Testing six moments of three qubits

X, Y, Z are Pauli matrices. Does any state have these means?
  (a) ⟨X₁⟩ = 0.1, ⟨X₃⟩ = −0.7, ⟨X₂Z₃⟩ = 0.6, ⟨Y₁Y₂⟩ = −0.1, ⟨Y₁Y₂X₃⟩ = −0.4, ⟨Z₁Z₂Z₃⟩ = −0.6
  (b) ⟨X₁⟩ = −0.1, ⟨X₃⟩ = 0.7, ⟨X₂Z₃⟩ = 0.5, ⟨Y₁Y₂⟩ = −0.9, ⟨Y₁Y₂X₃⟩ = −0.5, ⟨Z₁Z₂Z₃⟩ = 0
  (c) ⟨X₁⟩ = −0.3, ⟨X₃⟩ = −0.3, ⟨X₂Z₃⟩ = 0.7, ⟨Y₁Y₂⟩ = −0.5, ⟨Y₁Y₂X₃⟩ = 0.8, ⟨Z₁Z₂Z₃⟩ = −0.5
  (d) ⟨X₁⟩ = 0.1, ⟨X₃⟩ = −0.1, ⟨X₂Z₃⟩ = 0.7, ⟨Y₁Y₂⟩ = −0.5, ⟨Y₁Y₂X₃⟩ = 0.9, ⟨Z₁Z₂Z₃⟩ = −0.1

(a) For A = x₁·Z₁X₂ + x₂·iY₁X₂ + x₃·Z₂ + x₄·Z₂X₃ + x₅·iY₂Z₃ with real x, every state has ⟨A†A⟩ = xᵀMx ≥ 0. Here Mᵢⱼ is the real part of ⟨Oᵢ†Oⱼ⟩, for the operators O in A:
  M₁₁ = 1; M₁₂ = ⟨X₁⟩; M₁₃ = 0; M₁₄ = 0; M₁₅ = −⟨Z₁Z₂Z₃⟩
  M₂₂ = 1; M₂₃ = −⟨Y₁Y₂⟩; M₂₄ = −⟨Y₁Y₂X₃⟩; M₂₅ = 0
  M₃₃ = 1; M₃₄ = ⟨X₃⟩; M₃₅ = ⟨X₂Z₃⟩
  M₄₄ = 1; M₄₅ = 0
  M₅₅ = 1
With the given numbers, M = [[1, 0.1, 0, 0, 0.6], [0.1, 1, 0.1, 0.4, 0], [0, 0.1, 1, −0.7, 0.6], [0, 0.4, −0.7, 1, 0], [0.6, 0, 0.6, 0, 1]]. No principal 2 × 2 minor is negative. Completing squares,
  10xᵀMx = (2/5)(3x₁ + 3x₃ + 5x₅)² + (1/10)(4x₂ − 7x₃ + 10x₄)² + (1/150)(−36x₁ + 38x₂ + 15x₃)² − (23/300)(−33x₁ + 4x₂)² + (325/4)x₁².

The squared forms are independent, so a negative coefficient makes xᵀMx negative for some x, and no state has these means. For example, A = Z₁X₂ − iY₁X₂ + 2Z₂ + 2Z₂X₃ − 2iY₂Z₃ demands 14 − 2⟨X₁⟩ + 4⟨Z₁Z₂Z₃⟩ + 4⟨Y₁Y₂⟩ + 4⟨Y₁Y₂X₃⟩ + 8⟨X₃⟩ − 8⟨X₂Z₃⟩ ≥ 0, but 14 − 2·0.1 + 4·(−0.6) + 4·(−0.1) + 4·(−0.4) + 8·(−0.7) − 8·0.6 = −1.

(b) With the given numbers, M = [[1, −0.1, 0, 0, 0], [−0.1, 1, 0.9, 0.5, 0], [0, 0.9, 1, 0.7, 0.5], [0, 0.5, 0.7, 1, 0], [0, 0, 0.5, 0, 1]]. Completing squares,
  10xᵀMx = (5/2)(x₃ + 2x₅)² + (1/10)(10x₁ − x₂)² + (1/10)(5x₂ + 7x₃ + 10x₄)² + (1/260)(55x₂ + 26x₃)² − (1101/260)x₂².

No state has these means: A = iY₁X₂ − 2Z₂ + Z₂X₃ + iY₂Z₃ demands 7 + 4⟨Y₁Y₂⟩ − 2⟨Y₁Y₂X₃⟩ − 4⟨X₃⟩ − 4⟨X₂Z₃⟩ ≥ 0, but 7 + 4·(−0.9) − 2·(−0.5) − 4·0.7 − 4·0.5 = −0.4.

(c) With the given numbers, M = [[1, −0.3, 0, 0, 0.5], [−0.3, 1, 0.5, −0.8, 0], [0, 0.5, 1, −0.3, 0.7], [0, −0.8, −0.3, 1, 0], [0.5, 0, 0.7, 0, 1]]. Completing squares,
  10xᵀMx = (1/10)(10x₁ − 3x₂ + 5x₅)² + (1/10)(−8x₂ − 3x₃ + 10x₄)² + (1/30)(3x₂ + 14x₃ + 15x₅)² + (3/5)(2x₂ + x₃)² + (59/30)x₃².

No square has a negative coefficient, which proves nothing by itself. But the means are those of 3|↑↑↓⟩ + |↑↓↑⟩ − |↑↓↓⟩ − 2|↓↑↑⟩ − 2|↓↓↑⟩ + |↓↓↓⟩ (with Z = 1 on ↑), of squared norm 20.

(d) With the given numbers, M = [[1, 0.1, 0, 0, 0.1], [0.1, 1, 0.5, −0.9, 0], [0, 0.5, 1, −0.1, 0.7], [0, −0.9, −0.1, 1, 0], [0.1, 0, 0.7, 0, 1]]. Completing squares,
  10xᵀMx = (1/10)(10x₁ + x₂ + x₅)² + (1/10)(−9x₂ − x₃ + 10x₄)² + (1/180)(18x₂ + 41x₃ − x₅)² + (1/18180)(101x₃ + 1301x₅)² − (8404/101)x₅².

No state has these means: A = 2iY₁X₂ − Z₂ + 2Z₂X₃ + iY₂Z₃ demands 10 + 4⟨Y₁Y₂⟩ − 8⟨Y₁Y₂X₃⟩ − 4⟨X₃⟩ − 2⟨X₂Z₃⟩ ≥ 0, but 10 + 4·(−0.5) − 8·0.9 − 4·(−0.1) − 2·0.7 = −0.2.